Weighted clusters for a compass–Heisenberg-type model on the doubly decorated body-centred cubic lattice, K = (1, 1), J = 0.5

Spins 1/2 with Pauli matrices σ = (X, Y, Z) sit on the infinite body-centred cubic lattice with two extra sites in a row on every bond. Its 3D cell has nine sites (A, B1 to B8), and B5(0,0,−1) is B5 shifted by (0,0,−1) cells. Each cell's twelve bonds form two symmetry classes:
class 1, K₁ = 1: x-bonds A–B2, A–B5, A–B6, A–B7; y-bonds A–B1, A–B3, A–B4, A–B8 (making eight-arm stars)
class 2, K₂ = 1: z-bonds B1–B5(0,0,−1), B2–B4(1,0,0), B3–B6(0,−1,0), B7–B8(−1,−1,−1) (making dimers)
H = Σ K σᵞᵢσᵞⱼ + J Σ σᵢ·σⱼ counts each bond once, with J = 0.5. Here γ is the bond's own axis. Bound the ground-state energy per site, e.

Bounds are rounded outwards (lower ones down, upper ones up). Unless stated otherwise, gaps and percentages come from the printed numbers.

Let k₁, k₂ be the means of ⟨σᵞσᵞ⟩ over each class and c₁, c₂ those of ⟨σ·σ⟩ over each class. Then e = (8/9)k₁ + (4/9)k₂ + (4/9)c₁ + (2/9)c₂. A symmetry that permutes the bonds' axes permutes X, Y and Z with them, by a rotation that includes time reversal if the permutation is odd. One bond is diagonal in Bell states, with levels −2.5, −0.5, 1.5, 1.5. Term by term, e ≥ −(4/3) × 2.5 > −3.3334.

Any state bounds e from above. These repeat a unit along the given cell vectors, perhaps with commuting or disjoint gates on top, so that interval arithmetic can evaluate them on the infinite lattice.
optimized unit | repeated by | e ≤
18 unentangled spins | (1,1,0) (1,0,1) (0,1,1) | −1.1871
18 spins with 24 commuting gates exp(−iθSᶻSᶻ), one a bond, in local axes | (1,1,0) (1,0,1) (0,1,1) | −1.5976
one 10-site and one 8-site cluster | (1,1,0) (1,0,1) (0,1,1) | −1.5438
one 10-site and one 8-site cluster joined by two 4-site and one 2-site gate | (1,1,0) (1,0,1) (0,1,1) | −1.6286

For Anderson's cluster bound, spread one cell's total couplings, 8 for k₁, 4 for k₂, 4 for c₁ and 2 for c₂, over the matching terms in a cluster, to make an operator W. Averaged over its symmetry copies, ⟨W⟩ = 9e in the ground state, so e ≥ λ/9 for its lowest eigenvalue λ. The weights can be tuned, and other terms added with weights that cancel over equivalent places, since neither changes that average. These are six of 41 clusters tried with tuned weights, each the best trade-off of bound and simplicity in its size range, except V, picked as a weaker contrast:
I, B1 with its two neighbours and two further sites: B1, B5(0,0,−1), A, B5, B1(0,0,1)
II, B1 with its two neighbours and four further sites: B1, B5(0,0,−1), A, A(0,0,−1), B2, B6, B7
III, B1 with its two neighbours and six further sites: B1, B5(0,0,−1), A, A(0,0,−1), B5, B1(0,0,1), B3, B4, B8
IV, a class-1 bond with five of its eight neighbours and four further sites: A, B2, B4(1,0,0), B4, B2(−1,0,0), B1, B3, B8, B5(0,0,−1), B6(0,−1,0), B7(1,1,1)
V, A with its eight neighbours and two further sites: A, B2, B4, B1, B3, B8, B5, B6, B7, B4(1,0,0), B2(−1,0,0)
VI, A with its eight neighbours and four further sites: A, B2, B4, B1, B3, B8, B5, B6, B7, B4(1,0,0), B1(0,0,1), B3(0,1,0), B8(−1,−1,−1)

The table has certified lower bounds on e, with the number of free weights in brackets. The gap is from a row's best bound to the best trial state's energy, relative to that energy's magnitude, 1.6286.
cluster | sites | bonds by class | equal weights | tuned weights | added pair terms | added four-site terms | gap | seconds
I | 5 | 2+2 | −2.0974 | none free | −2.0903 (1) | none free | 28% | <0.1
II | 7 | 5+1 | −2.1145 | −1.9430 (4) | −1.9197 (14) | −1.9197 (22) | 18% | 0.3
III | 9 | 6+2 | −2.0866 | −1.8797 (8) | −1.8217 (33) | −1.8167 (109) | 12% | 12
IV | 11 | 5+5 | −1.8588 | −1.8335 (8) | −1.8037 (45) | not run | 11% | 4
V | 11 | 8+2 | −2.0038 | −1.8692 (2) | −1.7388 (13) | not run | 6.8% | 1
VI | 13 | 8+4 | −1.9344 | −1.8226 (2) | −1.7276 (10) | not run | 6.1% | 7
On VI, tuned weights close 37% of the gap from −1.9344 and added pair terms 31%.

Number the sites of IV from 1 to 11. Each row's terms share its weight evenly.
for | terms | equal weight | mean in a ground state of that W | tuned weight
k₁ | 1–2 | 1.6 | −0.342 | 3.1
k₁ | 1–4 | 1.6 | −0.647 | 1.2
k₁ | 1–6, 1–7, 1–8 | 4.8 | −0.647 | 3.7
k₂ | 2–3 | 0.8 | −0.835 | 0.9
k₂ | 4–5 | 0.8 | −0.687 | 0.8
k₂ | 6–9, 7–10, 8–11 | 2.4 | −0.687 | 2.3
c₁ | 1–2 | 0.8 | −1.061 | 0.4
c₁ | 1–4 | 0.8 | −1.171 | 0.9
c₁ | 1–6, 1–7, 1–8 | 2.4 | −1.171 | 2.7
c₂ | 2–3 | 0.4 | −2.532 | 0.3
c₂ | 4–5 | 0.4 | −2.228 | 0.4
c₂ | 6–9, 7–10, 8–11 | 1.2 | −2.228 | 1.3
Equal weights let k₁ be −0.647 on 1–4 but −0.342 on the equivalent 1–2. Tuning gives these two terms the weights 1.2 and 3.1, and both means become −0.509 in a mixture of the tuned W's lowest states. With these rounded weights, interval Cholesky factorization proves W ≥ −16.5057, so e ≥ −1.8340. The table's −1.8335 comes from a separate certificate, with the weights tuned to seven decimals.

That optimum still tells apart operators that the lattice makes equivalent. Added terms equalize the sets (a), (b) and (c) in turn, each the best of up to four tried, using seven of the 37 further free weights.
set | added terms | mean just before its turn | weight
(a) | X₂X₃ | −0.854 | −1.67
(a) | Y₂Y₃ | −0.734 | 1.44
(a) | X₄X₅ | −0.740 | 0.62
(a) | Y₄Y₅ | −0.848 | −0.68
(a) | X₆X₉, X₇X₁₀, X₈X₁₁ | −0.739 | 1.4
(a) | Y₆Y₉, Y₇Y₁₀, Y₈Y₁₁ | −0.848 | −1.11
(b) | X₂X₇, X₂X₈, X₂X₆ | 0.227 | 0.54
(b) | Y₂Y₇, Y₂Y₈, Y₂Y₆ | 0.182 | −0.54
(c) | X₃X₉, X₃X₁₀, X₃X₁₁ | 0.141 | −0.36
(c) | Y₃Y₉, Y₃Y₁₀, Y₃Y₁₁ | 0.193 | 0.36
The twelve earlier weights are now 3.69, 1.46, 2.85, 1.28, 0.81, 1.91, 0.32, 0.81, 2.87, 0.46, 0.41, 1.13. With this rounding, W ≥ −16.2885, so e ≥ −1.8099, a gain of 0.0241. With unrounded weights, the three steps bring 91%, 4% and 5% of the gain. The table's −1.8037 comes from a separate certificate, with all 45 free weights tuned to seven decimals.

The best lower bound is the table's entry for VI with added pair terms, whose certificate isn't printed. So −1.7276 ≤ e ≤ −1.6286, which is 0.4415 to 0.5405 below the unentangled state's −1.1871. Diagonalizing 9 sites with periods (1,0,0) (0,1,0) (0,0,1) gives an uncertified −1.2766, which the upper bound rules out for the infinite lattice.
uncertified mean | optimum of cluster VI | best trial state | difference × coefficient in e
k₁ | −0.4055 | −0.4259 | −0.0181
k₂ | −0.8121 | −0.7113 | 0.0448
c₁ | −0.9865 | −0.9236 | 0.0280
c₂ | −2.5549 | −2.3553 | 0.0444
The last column adds up to 0.0991, which differs from cluster VI's gap of 0.0990 owing to rounding.

Retuning cluster IV, without added terms, at other values of J gives these bounds, beside its uncertified means:
J | e ≥ | k₁ | k₂ | c₁ | c₂
−0.1 | −0.8626 | −0.57 | −0.74 | −0.17 | 0.84
0.1 | −1.0310 | −0.58 | −0.74 | −0.94 | −2.33
0.3 | −1.4234 | −0.54 | −0.77 | −1.10 | −2.35
0.7 | −2.2506 | −0.49 | −0.78 | −1.17 | −2.37
0.9 | −2.6712 | −0.48 | −0.78 | −1.19 | −2.37
1.3 | −3.5176 | −0.46 | −0.79 | −1.20 | −2.38
Used as a trial state at another J, the original ground state has energy e + ((8/9)c₁ + (4/9)c₂)(J − 0.5), which can't be below that row's bound. Since e ≤ −1.6286, J = 1.3 gives (8/9)c₁ + (4/9)c₂ ≥ (−3.5176 + 1.6286)/0.8 ≥ −2.362 and J = 0.1 gives (8/9)c₁ + (4/9)c₂ ≤ (−1.0310 + 1.6286)/(−0.4) ≤ −1.494.